An organic radical with 17 nuclei, in a field

An electron spin 1/2 has H = 300 Sᶻ + Σ A S·I (model values, MHz) with 1 × ¹³C (I = 1/2, A = 24), 3 × ¹⁹F (I = 1/2, A = 3), 1 × ¹H (I = 1/2, A = −4), 3 × ¹H (I = 1/2, A = −8) and 9 × ¹⁹F (I = 1/2, A = −12). Bound the lowest energy E at M = Sᶻ + Σ Iᶻ = −6, 0 and 3.

Bounds are rounded outwards (lower ones down, upper ones up), and the pieces' minima and the coefficients in Hψ/ψ are rounded down. Gains and percentages come from the printed bounds.

A star of bonds has no sign problem, so by Perron–Frobenius each group's total spin K is maximal in the lowest state, K = (1/2, 3/2, 1/2, 3/2, 9/2). Give each a piece A S·K + βSᶻ − μm, with m = Sᶻ + Kᶻ. These sum to H − μM if Σβ = 300 + 4μ, and then E ≥ μM + the sum of their minima. Their lower Breit–Rabi levels are −A/4 − μm − ½√(A²(K+½)² + 2Aβm + β²), or AK/2 ± β/2 − μm in the stretched states m = ±(K+½). With μ = 0, β = (249, 51, 0, 0, 0) gives E ≥ −131.077 − 27.875 − 1.000 − 6.000 − 27.000 = −192.952 at every M.

Barta's bound is E ≥ min Hψ/ψ for any ψ > 0, with the off-diagonal elements made negative. View a group as 2K qubits with n up, and take ψ = Π zⁿ. To the diagonal energy, flip-flops add −Σ|A|z(2K − n)/2 with the electron up, and −Σ|A|n/(2z) with it down.

M = −6. The basis state Sᶻ = −1/2, Kᶻ = (1/2, 1/2, −1/2, −3/2, −9/2) gives E ≤ −(300 + 24×1/2 + 3×1/2 + 4×1/2 + 8×3/2 + 12×9/2)/2 = −190.75. With μ = −1.5 the minima are:
  A = 24, β = 250.39, at m = 0: −6 − ½√(24² + 250.39²) ≥ −131.769
  A = 3, β = 63.04, at m = 0: −0.75 − ½√(6² + 63.04²) ≥ −32.413
  A = −4, β = −2.36, at m = 0: 1 − ½√(4² + 2.36²) ≥ −1.323
  A = −8, β = −4.77, at m = −2 (stretched): −6 + 2.385 − 3 ≥ −6.615
  A = −12, β = −12.3, at m = −5 (stretched): −27 + 6.15 − 7.5 ≥ −28.350
So E ≥ −131.769 − 32.413 − 1.323 − 6.615 − 28.350 + 9 = −191.47. With z = (20, 16, 0.56, 0.72, 0.79), Hψ/ψ is at least:
  electron up, Σn = 2: −188.67 + 252n₁ + 25.5n₂ − 0.88n₃ − 1.12n₄ − 1.26n₅, least at (0, 0, 0, 0, 2): −191.19
  electron down, Σn = 3: −175.75 − 12.6n₁ − 1.594n₂ − 1.572n₃ − 1.556n₄ − 1.595n₅, least at (1, 0, 0, 0, 2): −191.54
So E ≥ −191.54 by Barta. Diagonalizing 38 states certifies [−191.19087, −191.19086], with ⟨Kᶻ⟩ ≈ (0.50, 0.50, −0.50, −1.50, −4.50).

M = 0. The basis state Sᶻ = −1/2, Kᶻ = (1/2, 3/2, 1/2, 3/2, −7/2) gives E ≤ −(300 + 24×1/2 + 3×3/2 − 4×1/2 − 8×3/2 + 12×7/2)/2 = −172.25. With μ = 4.2 the minima are:
  A = 24, β = 102, at m = 0: −6 − ½√(24² + 102²) ≥ −58.393
  A = 3, β = 19, at m = 1: −0.75 − 4.2 − ½√(6² + 114 + 19²) ≥ −16.253
  A = −4, β = 16.8, at m = 0: 1 − ½√(4² + 16.8²) ≥ −7.635
  A = −8, β = 67, at m = 1: 2 − 4.2 − ½√(16² − 1072 + 67²) ≥ −32.503
  A = −12, β = 112, at m = −4: 3 + 16.8 − ½√(60² + 10752 + 112²) ≥ −62.200
So E ≥ −58.393 − 16.253 − 7.635 − 32.503 − 62.200 = −176.984. With z = (8.18, 13, 11.5, 8.18, 4.5), Hψ/ψ is at least:
  electron up, Σn = 8: −345.07 + 110.16n₁ + 21n₂ + 21n₃ + 28.72n₄ + 21n₅, least at (0, 3, 1, 0, 4): −177.07
  electron down, Σn = 9: −175.75 − 13.467n₁ − 1.616n₂ + 1.826n₃ + 3.511n₄ + 4.666n₅, least at (1, 3, 1, 3, 1): −177.04
So E ≥ −177.07 by Barta. Diagonalizing 128 states certifies [−174.0151, −174.0150], with ⟨Kᶻ⟩ ≈ (0.50, 1.50, 0.50, 1.35, −3.35).

M = 3. The basis state Sᶻ = −1/2, Kᶻ = (1/2, 3/2, 1/2, 3/2, −1/2) gives E ≤ −(300 + 24×1/2 + 3×3/2 − 4×1/2 − 8×3/2 + 12×1/2)/2 = −154.25. With μ = 5.5 the minima are:
  A = 24, β = 74, at m = 0: −6 − ½√(24² + 74²) ≥ −44.898
  A = 3, β = 13, at m = 1: −0.75 − 5.5 − ½√(6² + 78 + 13²) ≥ −14.662
  A = −4, β = 12, at m = 0: 1 − ½√(4² + 12²) ≥ −5.325
  A = −8, β = 51, at m = 1: 2 − 5.5 − ½√(16² − 816 + 51²) ≥ −26.089
  A = −12, β = 172, at m = 0: 3 − ½√(60² + 172²) ≥ −88.083
So E ≥ −44.898 − 14.662 − 5.325 − 26.089 − 88.083 + 16.5 = −162.557. With z = (6.807, 24.5, 20.12, 10.56, 7.375), Hψ/ψ is at least:
  electron up, Σn = 11: −581.394 + 93.684n₁ + 38.25n₂ + 38.24n₃ + 38.24n₄ + 38.25n₅, least at (0, 3, 1, 3, 4): −160.684
  electron down, Σn = 12: −175.75 − 13.763n₁ − 1.562n₂ + 1.9n₃ + 3.621n₄ + 5.186n₅, least at (1, 3, 1, 3, 4): −160.692
So E ≥ −160.692 by Barta. Diagonalizing 110 states certifies [−157.9709, −157.9708], with ⟨Kᶻ⟩ ≈ (0.49, 1.50, 0.50, 1.38, −0.38).

Each bound's distance from the upper end of E's enclosure, relative to that end's gain below the basis state. The last two bounds optimize a log ψ that is quadratic in the n's:
M | gain | pieces | Barta | quadratic, lower | quadratic, upper
−6 | 0.44086 | 63% | 79% | −191.209 (4.1%) | −191.19085 (<0.01%)
0 | 1.765 | 168% | 173% | −174.45 (25%) | −174.0100 (0.28%)
3 | 3.7208 | 123% | 73% | −158.30 (8.8%) | −157.9690 (0.048%)